C–H stretches of dibromomethane with 2 quanta

In dibromomethane (SMILES BrCBr), take 2 C–H bonds that share their C atom, and no other motion. With Δrᵢ a bond's extension and Morse parameters a = 1.96 Å⁻¹, let xᵢ = aᵢΔrᵢ ∈ ℝ, pᵢ = −i∂/∂xᵢ and yᵢ = 1 − exp(−xᵢ). Masses, angles and B3LYP/def2-SVP force constants, rounded, give in cm⁻¹

H = 69.7(p₁² + p₂²) − 3.98p₁p₂ + 36400(y₁² + y₂²) + 90y₁y₂.

With eigenvalues E₀ ≤ E₁ ≤ … counted by multiplicity, enclose the cluster E₃ to E₅, in which the bonds share 2 quanta. All claims are about this model, not about experiment.

Bounds, including derived ones and the highest Ritz value, are rounded outwards (lower ones down, upper ones up), and the fraction paid for each cross term is rounded up. Percentages come from the printed numbers.

Uncoupled, the Morse levels are 3185.643(v + ½) − 69.7(v + ½)². In products of those states the cluster's diagonal energies are 9104.1 for |20⟩, |02⟩; 9243.7 for |11⟩. Moving one quantum gives elements such as ⟨20|H|11⟩ = −55.5; for harmonic bonds 1 and 2 with a single quantum it would be −1.99·22.85 + 45/22.85 = −43.5, where 22.85 is √(36400/69.7). The eigenvalues of this block are the usual local-mode estimate, and are not bounds.

To count levels, pay for each cross term out of its two squares (2|ab| ≤ a² + b²). That leaves 0.971 of the pᵢ² terms and 0.998 of the yᵢ² terms, so H is at least a sum of Morse oscillators with levels 3135.970(v + ½) − 67.6787(v + ½)². It gives E₃ ≥ 8967.9, which is 98.5 too low. But it has just 6 states with at most 2 quanta, and the lowest of the others, |03⟩, proves E₆ ≥ 11697.8.

That is 2419 above the highest Ritz value in those 6 products, 9278.87, so Temple's inequality, with that Ritz vector's variance, gives E₅ ≥ 9275.76. For the other levels it would divide by spacings inside the cluster. Lehmann's method needs only the outer gap: if (H − λ)(H − 11697.8) is negative on a j-dimensional space, then E_(6−j) > λ. The table gives the distance between Lehmann's and Ritz's bounds before rounding, for three levels and for the widest in the cluster, which is also given relative to the cluster's spread of 211.

quanta in the basis | functions | E₀ | E₃ | E₅ | widest | widest/spread | time
≤ 2 | 6 | 0.022 | 2.4 | 3.1 | 3.1 | 1.5% | 20 ms
≤ 4 | 15 | 0.00016 | 0.46 | 0.24 | 0.46 | 0.22% | 20 ms
≤ 6 | 28 | 2.6×10⁻⁶ | 0.0072 | 0.0037 | 0.0072 | 0.0034% | 20 ms
≤ 8 | 45 | 1.4×10⁻⁷ | 0.00017 | 0.00011 | 0.00017 | 8.1×10⁻⁵% | 30 ms

The best enclosures are 3150.49272 ≤ E₀ ≤ 3150.49273 and the following. The last column is the Ritz state's weight on products with all quanta in one bond, uncertified.

level | enclosure | block's eigenvalue | which is | weight
E₃ | [9066.38974, 9066.38992] | 9067.39 | too high | 0.83
E₄ | [9104.81440, 9104.81456] | 9105.87 | too high | 1.00
E₅ | [9277.54737, 9277.54749] | 9278.59 | too high | 0.17

The same calculation encloses the lower clusters. The lowest 2 levels of a cluster span [81.349, 81.350] with 1 quantum and [38.424, 38.425] with 2. So for these C–H bonds the span provably shrinks from 1 to 2 quanta.

Gaps and ratios use the printed bounds unless stated. Intermediate decimals and uncertified values are each rounded from full precision.